Relaxation rate of a kinetically constrained spin chain

In equilibrium the sites of an infinite chain independently hold 0 or 1, with probabilities 1/3 and 2/3. Site i is redrawn at rate 1 in the surroundings 0·10, 0·11, 1·01, 1·11 and at rate 2 in the surroundings 0·00 (the dot is site i), and is frozen otherwise. Bound the generator's gap Δ.

All bounds are rounded outwards (lower ones down, upper ones up). The percentage width comes from the printed bounds.

Minus the generator is H = Σhᵢ, where hᵢ = g(1 − average over site i), and the rate g depends on the context, which is written with a dot for that site. A site with 11 on its right is always mobile, so that string can spread to free any site, and only constants are invariant.

On 2 free sites (in parentheses) between fixed ones, the slowest blocks of H are
0(00,01,10,11)00: [[8,−4,−4,0], [−2,4,0,−2], [−2,0,2,0], [0,−1,0,1]]/3, characteristic polynomial x(9x³ − 45x² + 52x − 12), eigenvalues 0, 0.308, 1.26, 3.43
0(00,01,10,11)01: [[4,0,−4,0], [0,2,0,−2], [−2,0,4,−2], [0,−1,−1,2]]/3, characteristic polynomial x(9x³ − 36x² + 40x − 12), eigenvalues 0, 0.489, 1.16, 2.35
0(00,01,11)10: [[2,−2,0], [−1,3,−2], [0,−1,1]]/3, characteristic polynomial x(9x² − 18x + 7), eigenvalues 0, (3 − √2)/3, (3 + √2)/3
0(00,01,10,11)11: [[2,−2,0,0], [−1,3,0,−2], [0,0,2,−2], [0,−1,−1,2]]/3, characteristic polynomial x(x − 1)(3x² − 6x + 2), eigenvalues 0, (3 − √3)/3, 1, (3 + √3)/3
1(00,01,10,11)10: [[4,−2,−2,0], [−1,3,0,−2], [−1,0,1,0], [0,−1,0,1]]/3, characteristic polynomial x(x − 1)(3x² − 6x + 1), eigenvalues 0, (3 − √6)/3, 1, (3 + √6)/3
1(00,01,10,11)11: [[4,−2,−2,0], [−1,3,0,−2], [−1,0,3,−2], [0,−1,−1,2]]/3, eigenvalues 0, 1 (×2), 2

On 3 free sites, the slowest blocks of H are
0(000,001,010,011,100,101,110,111)00: [[12,−4,−4,0,−4,0,0,0], [−2,4,0,−2,0,0,0,0], [−2,0,4,0,0,0,−2,0], [0,−1,0,3,0,0,0,−2], [−2,0,0,0,6,−4,0,0], [0,0,0,0,−2,2,0,0], [0,0,−1,0,0,0,1,0], [0,0,0,−1,0,0,0,1]]/3, characteristic polynomial x(243x⁷ − 2673x⁶ + 10611x⁵ − 19701x⁴ + 17928x³ − 7424x² + 1104x − 48), eigenvalues 0, 0.0750, 0.161, 0.718, 1.23, …
1(000,001,010,011,100,101,111)00: [[8,−4,−4,0,0,0,0], [−2,6,0,−2,0,−2,0], [−2,0,2,0,0,0,0], [0,−1,0,3,0,0,−2], [0,0,0,0,4,−4,0], [0,−1,0,0,−2,3,0], [0,0,0,−1,0,0,1]]/3, characteristic polynomial x(729x⁶ − 6561x⁵ + 21465x⁴ − 31617x³ + 20664x² − 5004x + 368), eigenvalues 0, 0.133, 0.262, 1.04, 1.73, …

Upper bounds. A test function Σₓe^(ikx)uₓ gives Δ ≤ f/S, its Dirichlet form over its variance, per site. Below, [w] is 1 where the string w occurs and 0 elsewhere. For u = [01010] at k = π, f sums probability × rate × |change|² over one direction of each move that contributes: 0(1→0)1010 8/729 × 1/3 × 1; 010(1→0)00 4/729 × 2/3 × 1; 0101(1→0)01 16/2187 × 1/3 × 1; 0101(1→0)11 32/2187 × 1/3 × 1. S is the Fourier sum of the covariances at all distances, and both come from unrounded values. The best few distinct bounds from each length of string, with k the best multiple of π/2 or π/3 for each u:
u | mean | covariance at distance 0, 1, … | k | S | f | Δ ≤
[0] | 1/3 | 2/9 | 0 | 2/9 | 40/243 | 20/27
[10] | 2/9 | 14/81, −4/81 | π | 22/81 | 52/243 | 26/33
[11] | 4/9 | 20/81, 8/81 | 0 | 4/9 | 28/81 | 7/9
[010] | 2/27 | 50/729, −4/729, 8/729 | π | 74/729 | 16/243 | 24/37
[110] | 4/27 | 92/729, −16/729, −16/729 | π/2 | 124/729 | 28/243 | 21/31
[1010] | 4/81 | 308/6561, −16/6561, 56/6561, −16/6561 | π | 484/6561 | 320/6561 | 80/121
[01010] | 4/243 | 956/59049, −16/59049, 200/59049, −16/59049, … | π | 1484/59049 | 32/2187 | 216/371
[101010] | 8/729 | 0.0109, −64/531441, 0.00232, −64/531441, … | π | 0.017056 | 0.0099955 | 0.587
Optimizing u on 2, 3, 7, 9 sites (2, 4, 64, 256 parameters, 0.6 s) gives Δ ≤ 0.715, 0.571, 0.322, 0.288 at k = π, 0, π, π.

Lower bounds. Let εₘ be the least nonzero level of m consecutive terms with the worst fixed boundary. Terms more than 2 apart commute, so their products are ≥ 0, and ‖h‖ ≤ 2. Squaring the block and adding its translates, as Knabe did, then gives Δ ≥ (mεₘ − 2² × 2)/(m − 2), which no length below makes positive. More flexibly, a semidefinite program makes Σᵢⱼhᵢhⱼ/(m − |i − j|) − γΣhᵢ/m + Y⊗1 − 1⊗Y ≥ 0 on the block, where Y acts on the excited states of m − 1 terms, within each class of strings that they connect. Over all translates Y cancels and only distant products are missing, so H² ≥ γH and Δ ≥ γ.
m | largest matrix | εₘ ≥ | that boundary | unknowns in Y | γ | seconds
3 | 8 | 0.0749 | 0…00 | 35 | fails (≈ −1.7) | 0.04
4 | 16 | 0.0450 | 0…00 | 196 | fails (≈ −0.089) | 0.07
5 | 32 | 0.0405 | 0…01 | 916 | 0.0331 | 0.6
6 | 64 | 0.0462 | 1…01 | 3906 | 0.0335 | 14
7 | 128 | 0.0460 | 1…01 | – | not run | 0.09
8 | 256 | 0.0459 | 0…01 | – | not run | 0.4

What mattered at m = 5. Each version of that inequality is limited by a worst block state (uncertified), whose products at distance 0, 1, … add up to about the best γ, in units of its energy. With Y = 0 it has 5, 2, 54, 8, 31% of its energy on successive terms, whereas Y forces equal shares.
version | % of its energy in the leading contexts | products by distance | γ
Y = 0 | 0·00: 94, 0·10: 4, 1·01: 1, the rest: 1 | 1.941, −0.452, −2.466, 0.146, 0.156 | none
no products beyond distance 2 | 1·11: 33, 0·00: 28, 1·01: 20, 0·11: 11, the rest: 8 | 1.281, −0.426, −1.033 | none
full | 0·10: 48, 1·01: 43, 1·11: 5, 0·00: 3, the rest: 1 | 1.0277, −1.0306, 0.0269, 0.0073, 0.0019 | 0.0331

So 0.0335 ≤ Δ ≤ 0.288, a width of 88% of the upper bound.